Testing six moments of two qubits

X, Y, Z are Pauli matrices. Does any state have these means?
  (a) ⟨X₂⟩ = 0.6, ⟨Z₁⟩ = 0, ⟨Z₂⟩ = 0.8, ⟨X₁X₂⟩ = 0.6, ⟨X₁Z₂⟩ = 0.8, ⟨Z₁X₂⟩ = 0
  (b) ⟨X₂⟩ = 0, ⟨Z₁⟩ = 0.1, ⟨Z₂⟩ = −0.2, ⟨X₁X₂⟩ = 0.4, ⟨X₁Z₂⟩ = −0.9, ⟨Z₁X₂⟩ = 0.8
  (c) ⟨X₂⟩ = −1, ⟨Z₁⟩ = 0.6, ⟨Z₂⟩ = 0, ⟨X₁X₂⟩ = 0.8, ⟨X₁Z₂⟩ = 0, ⟨Z₁X₂⟩ = −0.4
  (d) ⟨X₂⟩ = 0.6, ⟨Z₁⟩ = −0.6, ⟨Z₂⟩ = 0, ⟨X₁X₂⟩ = 0, ⟨X₁Z₂⟩ = 0.8, ⟨Z₁X₂⟩ = −1

(a) For A = x₁ + x₂·X₂ + x₃·Z₁X₂ + x₄·Z₂ + x₅·iX₁Y₂ with real x, every state has ⟨A†A⟩ = xᵀMx ≥ 0. Here Mᵢⱼ is the real part of ⟨Oᵢ†Oⱼ⟩, for the operators O in A:
  M₁₁ = 1; M₁₂ = ⟨X₂⟩; M₁₃ = ⟨Z₁X₂⟩; M₁₄ = ⟨Z₂⟩; M₁₅ = 0
  M₂₂ = 1; M₂₃ = ⟨Z₁⟩; M₂₄ = 0; M₂₅ = −⟨X₁Z₂⟩
  M₃₃ = 1; M₃₄ = 0; M₃₅ = 0
  M₄₄ = 1; M₄₅ = ⟨X₁X₂⟩
  M₅₅ = 1
With the given numbers, M = [[1, 0.6, 0, 0.8, 0], [0.6, 1, 0, 0, −0.8], [0, 0, 1, 0, 0], [0.8, 0, 0, 1, 0.6], [0, −0.8, 0, 0.6, 1]]. No principal 2 × 2 minor is negative. Completing squares,
  5xᵀMx = 5x₃² + (1/5)(5x₁ + 3x₂ + 4x₄)² + (1/5)(−4x₂ + 3x₄ + 5x₅)².

No square has a negative coefficient, which proves nothing by itself. But the means are those of 3|↑↑⟩ + |↑↓⟩ + 3|↓↑⟩ + |↓↓⟩ (with Z = 1 on ↑), of squared norm 20.

(b) With the given numbers, M = [[1, 0, 0.8, −0.2, 0], [0, 1, 0.1, 0, 0.9], [0.8, 0.1, 1, 0, 0], [−0.2, 0, 0, 1, 0.4], [0, 0.9, 0, 0.4, 1]]. Completing squares,
  10xᵀMx = (2/5)(5x₁ + 4x₃ − x₄)² + (1/10)(10x₂ + x₃ + 9x₅)² + (1/15)(2x₃ + 12x₄ + 5x₅)² + (1/210)(−47x₃ + 7x₅)² − (51/7)x₃².

The squared forms are independent, so a negative coefficient makes xᵀMx negative for some x, and no state has these means. For example, A = 1 + 2X₂ − Z₁X₂ + Z₂ − 2iX₁Y₂ demands 11 + 4⟨X₂⟩ − 2⟨Z₁X₂⟩ + 2⟨Z₂⟩ − 4⟨Z₁⟩ + 8⟨X₁Z₂⟩ − 4⟨X₁X₂⟩ ≥ 0, but 11 − 2·0.8 + 2·(−0.2) − 4·0.1 + 8·(−0.9) − 4·0.4 = −0.2.

(c) With the given numbers, M = [[1, −1, −0.4, 0, 0], [−1, 1, 0.6, 0, 0], [−0.4, 0.6, 1, 0, 0], [0, 0, 0, 1, 0.8], [0, 0, 0, 0.8, 1]]. Completing squares,
  5xᵀMx = (1/5)(5x₄ + 4x₅)² + (9/5)x₅² + (1/5)(5x₁ − 5x₂ − 2x₃)² + (1/105)(5x₂ + 21x₃)² − (5/21)x₂².

No state has these means: A = 3 + 3X₂ − Z₁X₂ demands 19 + 18⟨X₂⟩ − 6⟨Z₁X₂⟩ − 6⟨Z₁⟩ ≥ 0, but 19 + 18·(−1) − 6·(−0.4) − 6·0.6 = −0.2.

(d) With the given numbers, M = [[1, 0.6, −1, 0, 0], [0.6, 1, −0.6, 0, −0.8], [−1, −0.6, 1, 0, 0], [0, 0, 0, 1, 0], [0, −0.8, 0, 0, 1]]. Completing squares,
  5xᵀMx = 5x₄² + (1/5)(−4x₂ + 5x₅)² + (1/5)(5x₁ + 3x₂ − 5x₃)².

The means pass, and are those of |↑↑⟩ − |↑↓⟩ + 2|↓↑⟩ + 2|↓↓⟩, of squared norm 10.